From DQG towards DQG+T1+T2, one inequality at a time: nitrosyl chloride (ClNO), (6e, 5o)

The model geometry is Cs, with these bond lengths in Å: N–Cl 1.96; N–O 1.13. Angle: O–N–Cl 114°. H is the Coulomb Hamiltonian of 6 electrons in the 5 natural orbitals of a ¹A′ CASSCF/cc-pVDZ solution, with 13 inner orbitals (11 a′, 2 a″) kept full. This finite model is defined by its integrals in double precision, and its lower bounds say nothing about the continuum.

Orbitals (Cs labels; main atomic weights):
1 (a′): nonbonding; N 2s 59%, N 2p 20%
2 (a′): σ(N–O); O 2p 54%, N 2p 41%
3 (a″): π(N–O); O 2p 59%, N 2p 40%
4 (a″): π*(N–O); N 2p 57%, O 2p 40%
5 (a′): σ*(N–O); N 2p 34%, O 2p 28%, N 2s 16%

The determinant Φ with occupations |22200⟩ lies at −588.7135 hartree. E is H's lowest singlet eigenvalue, in millihartree (mEh) from there, and −E will be called the correlation energy. Starting from the DQG lower bound, how much does each short violated inequality of type T1 or T2 buy?

Energy bounds are rounded outwards (lower ones down, upper ones up). The gaps and percentages that follow come from the printed numbers.

⟨H⟩ is linear in the one- and two-electron density matrices (the moments), so its minimum under conditions that every state obeys is a lower bound, here certified in interval arithmetic. The minimizing moments are called the optimum. With annihilators a, occupations n = a†a and their total N, ⟨B†B⟩ ≥ 0 for any linear combination B of monomials aa (D), a†a† (Q) or a†a (G). For aaa (T1) or a†aa (T2), the three-electron terms cancel in ⟨B†B + BB†⟩ ≥ 0. The moments are spin-invariant, and obey the sum rules ⟨X(N − 6)⟩ = ⟨XS_z⟩ = 0 for X = 1 or a†a.

Full CI (28 ¹A′ functions) gives a state Ψ with the leading weights |22200⟩ 0.9516, |22020⟩ 0.0286, |21111⟩ 0.0117, |20202⟩ 0.0041, |02220⟩ 0.0029, |20022⟩ 0.0005 and occupations 1.994, 1.979, 1.930, 0.076, 0.022. Ψ proves E ≤ −90.8019 and is numerically exact, so a lower bound's gap to that is its own slack. DQG gives E ≥ −93.49, a gap of 3.0% of the correlation energy, and DQG+T1+T2 gives E ≥ −90.8790 (0.085%, in 0.3 s). Each step below finds a few monomials that expose a violation in the last optimum, imposes the condition on all their combinations (a small block of its matrix), and minimizes again. Progress is given as a share of the way from DQG to DQG+T1+T2. Moments are uncertified, and those of the DQG optimum include the occupations 1.993, 1.977, 1.925, 0.082, 0.023.

Step 1. The optimum violates T2 on orbitals 2 [σ(N–O)], 3 [π(N–O)], 4 [π*(N–O)] and 5 [σ*(N–O)]. Take B₁ = a†₃↓a₄↑a₂↑, B₂ = a†₄↓a₅↑a₄↑ and B₃ = a†₂↓a₄↑a₃↑ (braces are anticommutators).
rounded mean of | Ψ | DQG
{B₁†, B₁} = n₂↑(1−n₃↓)n₄↑ + (1−n₂↑)n₃↓(1−n₄↑) = n₃↓ − n₂↑n₃↓ + n₂↑n₄↑ − n₃↓n₄↑ | 0.0327 | 0.0367
{B₂†, B₂} = n₄↑(1−n₄↓)n₅↑ + (1−n₄↑)n₄↓(1−n₅↑) | 0.0038 | 0.0030
{B₃†, B₃} = (1−n₂↓)n₃↑n₄↑ + n₂↓(1−n₃↑)(1−n₄↑) | 0.0004 | 0.0001
{B₁†, B₂} = −[n₄↑ + (1−n₄↑)]a†₂↑a†₄↓a₅↑a₃↓ = −a†₂↑a†₄↓a₅↑a₃↓ | −0.0101 | −0.0109
{B₁†, B₃} = −[n₄↑ + (1−n₄↑)]a†₂↑a†₂↓a₃↓a₃↑ = −a†₂↑a†₂↓a₃↓a₃↑ | −0.0024 | −0.0005
{B₂†, B₃} = −[n₄↑ + (1−n₄↑)]a†₂↓a†₅↑a₄↓a₃↑ = −a†₂↓a†₅↑a₄↓a₃↑ | 0.0010 | 0.0008
For B = B₁ + 3B₂ − 2B₃, the last column gives ⟨B†B + BB†⟩ = 0.0367 + 9×0.0030 + 4×0.0001 − 6×0.0109 + 4×0.0005 − 12×0.0008 = −0.0089, against 0.0055 in Ψ. Then E ≥ −93.32, up by 0.17, and 6.5% of the way.

Step 2. The optimum violates T2 on orbitals 2 [σ(N–O)], 4 [π*(N–O)] and 5 [σ*(N–O)]. For B = a†₄↓a₅↑a₂↑, {B†, B} = n₂↑(1−n₄↓)n₅↑ + (1−n₂↑)n₄↓(1−n₅↑) = n₄↓ − n₂↑n₄↓ + n₂↑n₅↑ − n₄↓n₅↑ has the mean 0.0005 in Ψ, but −0.0003 in that optimum. Then E ≥ −93.31, up by 0.01, and 6.9% of the way.

Step 3. The optimum violates T1 on orbitals 1 [nonbonding], 2 [σ(N–O)], 3 [π(N–O)], 4 [π*(N–O)] and 5 [σ*(N–O)]. Take B₁ = a₄↓a₄↑a₂↑, B₂ = a₅↑a₄↑a₃↓ and B₃ = a₅↑a₂↑a₁↓.
rounded mean of | Ψ | after step 2
{B₁†, B₁} = n₂↑n₄↑n₄↓ + (1−n₂↑)(1−n₄↑)(1−n₄↓) = 1 − n₂↑ − n₄↑ − n₄↓ + n₂↑n₄↑ + n₂↑n₄↓ + n₄↑n₄↓ | 0.03556 | 0.03896
{B₂†, B₂} = n₃↓n₄↑n₅↑ + (1−n₃↓)(1−n₄↑)(1−n₅↑) | 0.00385 | 0.00368
{B₃†, B₃} = n₁↓n₂↑n₅↑ + (1−n₁↓)(1−n₂↑)(1−n₅↑) | 0.00053 | 0.00009
{B₁†, B₂} = [n₄↑ + (1−n₄↑)]a†₂↑a†₄↓a₅↑a₃↓ = a†₂↑a†₄↓a₅↑a₃↓ | 0.01007 | 0.01090
{B₁†, B₃} = −[n₂↑ + (1−n₂↑)]a†₄↑a†₄↓a₅↑a₁↓ = −a†₄↑a†₄↓a₅↑a₁↓ | 0.00007 | 0.00008
{B₂†, B₃} = [n₅↑ + (1−n₅↑)]a†₃↓a†₄↑a₂↑a₁↓ = a†₃↓a†₄↑a₂↑a₁↓ | 0.00004 | −0.00075
For B = B₁ − 3B₂ − 4B₃, the last column gives ⟨B†B + BB†⟩ = 0.03896 + 9×0.00368 + 16×0.00009 − 6×0.01090 − 8×0.00008 − 24×0.00075 = −0.01052, against 0.01867 in Ψ. Then E ≥ −93.31, with no visible gain.

Step 4. The optimum violates T2 on orbitals 1 [nonbonding] and 4 [π*(N–O)]. For B = a†₁↓a₄↑a₁↑, {B†, B} = n₁↑(1−n₁↓)n₄↑ + (1−n₁↑)n₁↓(1−n₄↑) = n₁↓ − n₁↑n₁↓ + n₁↑n₄↑ − n₁↓n₄↑ has the mean 0.00001 in Ψ, but −0.00020 in that optimum. Then E ≥ −93.20, up by 0.11, and 11% of the way.

Step 5. The optimum violates T2 on orbitals 2 [σ(N–O)], 3 [π(N–O)] and 5 [σ*(N–O)]. Take B₁ = a†₃↓a₃↑a₂↑ and B₂ = a†₅↓a₅↑a₂↑.
rounded mean of | Ψ | after step 4
{B₁†, B₁} = n₂↑n₃↑(1−n₃↓) + (1−n₂↑)(1−n₃↑)n₃↓ = n₃↓ + n₂↑n₃↑ − n₂↑n₃↓ − n₃↑n₃↓ | 0.0038 | 0.0034
{B₂†, B₂} = n₂↑n₅↑(1−n₅↓) + (1−n₂↑)(1−n₅↑)n₅↓ | 0.0007 | 0.0002
{B₁†, B₂} = [n₂↑ + (1−n₂↑)]a†₃↑a†₅↓a₅↑a₃↓ = a†₃↑a†₅↓a₅↑a₃↓ | 0.0014 | 0.0016
In the last column the cross term's size exceeds the Cauchy–Schwarz limit √(0.0034×0.0002) = 0.0008. For B = B₁ − 2B₂, ⟨B†B + BB†⟩ = 0.0034 + 4×0.0002 − 4×0.0016 = −0.0022, against 0.0010 in Ψ. Then E ≥ −93.09, up by 0.11, and 15% of the way.

Step 6. The optimum violates T1 on orbitals 1 [nonbonding], 2 [σ(N–O)] and 5 [σ*(N–O)]. Take B₁ = a₂↑a₁↓a₁↑ and B₂ = a₅↓a₅↑a₂↑.
rounded mean of | Ψ | after step 5
{B₁†, B₁} = n₁↑n₁↓n₂↑ + (1−n₁↑)(1−n₁↓)(1−n₂↑) = 1 − n₁↑ − n₁↓ − n₂↑ + n₁↑n₁↓ + n₁↑n₂↑ + n₁↓n₂↑ | 0.98628 | 0.98608
{B₂†, B₂} = n₂↑n₅↑n₅↓ + (1−n₂↑)(1−n₅↑)(1−n₅↓) | 0.00043 | 0.00009
{B₁†, B₂} = [n₂↑ + (1−n₂↑)]a†₁↑a†₁↓a₅↓a₅↑ = a†₁↑a†₁↓a₅↓a₅↑ | −0.01225 | −0.01786
In the last column the cross term's size exceeds the Cauchy–Schwarz limit √(0.98608×0.00009) = 0.00942. For B = B₁ + 36B₂, ⟨B†B + BB†⟩ = 0.98608 + 1296×0.00009 − 72×0.01786 = −0.18320, against 0.66156 in Ψ. Then E ≥ −93.06, up by 0.03, and 16% of the way.

Step 7. The optimum violates T2 on orbitals 2 [σ(N–O)], 4 [π*(N–O)] and 5 [σ*(N–O)]. Take B₁ = a†₅↓a₄↑a₂↑ and B₂ = a†₄↓a₅↑a₂↑.
rounded mean of | Ψ | after step 6
{B₁†, B₁} = n₂↑n₄↑(1−n₅↓) + (1−n₂↑)(1−n₄↑)n₅↓ = n₅↓ + n₂↑n₄↑ − n₂↑n₅↓ − n₄↑n₅↓ | 0.03553 | 0.03712
{B₂†, B₂} = n₂↑(1−n₄↓)n₅↑ + (1−n₂↑)n₄↓(1−n₅↑) | 0.00045 | 0.00004
{B₁†, B₂} = −[n₂↑ + (1−n₂↑)]a†₄↑a†₄↓a₅↓a₅↑ = −a†₄↑a†₄↓a₅↓a₅↑ | −0.00352 | −0.00307
In the last column the cross term's size exceeds the Cauchy–Schwarz limit √(0.03712×0.00004) = 0.00122. For B = B₁ + 8B₂, ⟨B†B + BB†⟩ = 0.03712 + 64×0.00004 − 16×0.00307 = −0.00944, against 0.00801 in Ψ. Then E ≥ −93.05, up by 0.01, and 17% of the way.

Step 8. The optimum violates T2 on orbitals 2 [σ(N–O)], 3 [π(N–O)], 4 [π*(N–O)] and 5 [σ*(N–O)]. Take B₁ = a†₄↓a₃↑a₂↑, B₂ = a†₃↓a₄↑a₂↑ and B₃ = a†₄↓a₅↑a₄↑.
rounded mean of | Ψ | after step 7
{B₁†, B₁} = n₂↑n₃↑(1−n₄↓) + (1−n₂↑)(1−n₃↑)n₄↓ = n₄↓ + n₂↑n₃↑ − n₂↑n₄↓ − n₃↑n₄↓ | 0.95229 | 0.95040
{B₂†, B₂} = n₂↑(1−n₃↓)n₄↑ + (1−n₂↑)n₃↓(1−n₄↑) | 0.03273 | 0.03535
{B₃†, B₃} = n₄↑(1−n₄↓)n₅↑ + (1−n₄↑)n₄↓(1−n₅↑) | 0.00382 | 0.00363
{B₁†, B₂} = −[n₂↑ + (1−n₂↑)]a†₃↑a†₃↓a₄↓a₄↑ = −a†₃↑a†₃↓a₄↓a₄↑ | 0.16626 | 0.17178
{B₁†, B₃} = [(1−n₄↓) + n₄↓]a†₂↑a†₃↑a₅↑a₄↑ = a†₂↑a†₃↑a₅↑a₄↑ | −0.04313 | −0.04516
{B₂†, B₃} = −[n₄↑ + (1−n₄↑)]a†₂↑a†₄↓a₅↑a₃↓ = −a†₂↑a†₄↓a₅↑a₃↓ | −0.01007 | −0.01103
For B = B₁ − 8B₂ − 13B₃, the last column gives ⟨B†B + BB†⟩ = 0.95040 + 64×0.03535 + 169×0.00363 − 16×0.17178 + 26×0.04516 − 208×0.01103 = −0.04229, against 0.05925 in Ψ. Then E ≥ −92.93, up by 0.12, and 21% of the way.

Some later steps, taken in the same way:
step | type | the block's lowest eigenvalue | E ≥ | of the way | gap over −E
10 | T2 | −0.00017 | −92.79 | 27% | 2.2%
15 | T2 | −0.00018 | −92.67 | 31% | 2.1%
20 | T2 | −0.00014 | −92.62 | 33% | 2.0%
30 | T2 | −0.000083 | −92.46 | 39% | 1.8%
40 | T2 | −0.000025 | −92.42 | 41% | 1.8%

At step 10, withdrawing the block of step 1, 2, 3, 4, 5, 6, 7 or 8 would cost under 0.01, under 0.01, under 0.01, 0.05, 0.05, under 0.01, 0.13 or 0.05 mEh. After step 40, the whole matrices still have an eigenvalue of −0.00056 in T1 and −0.0015 in T2.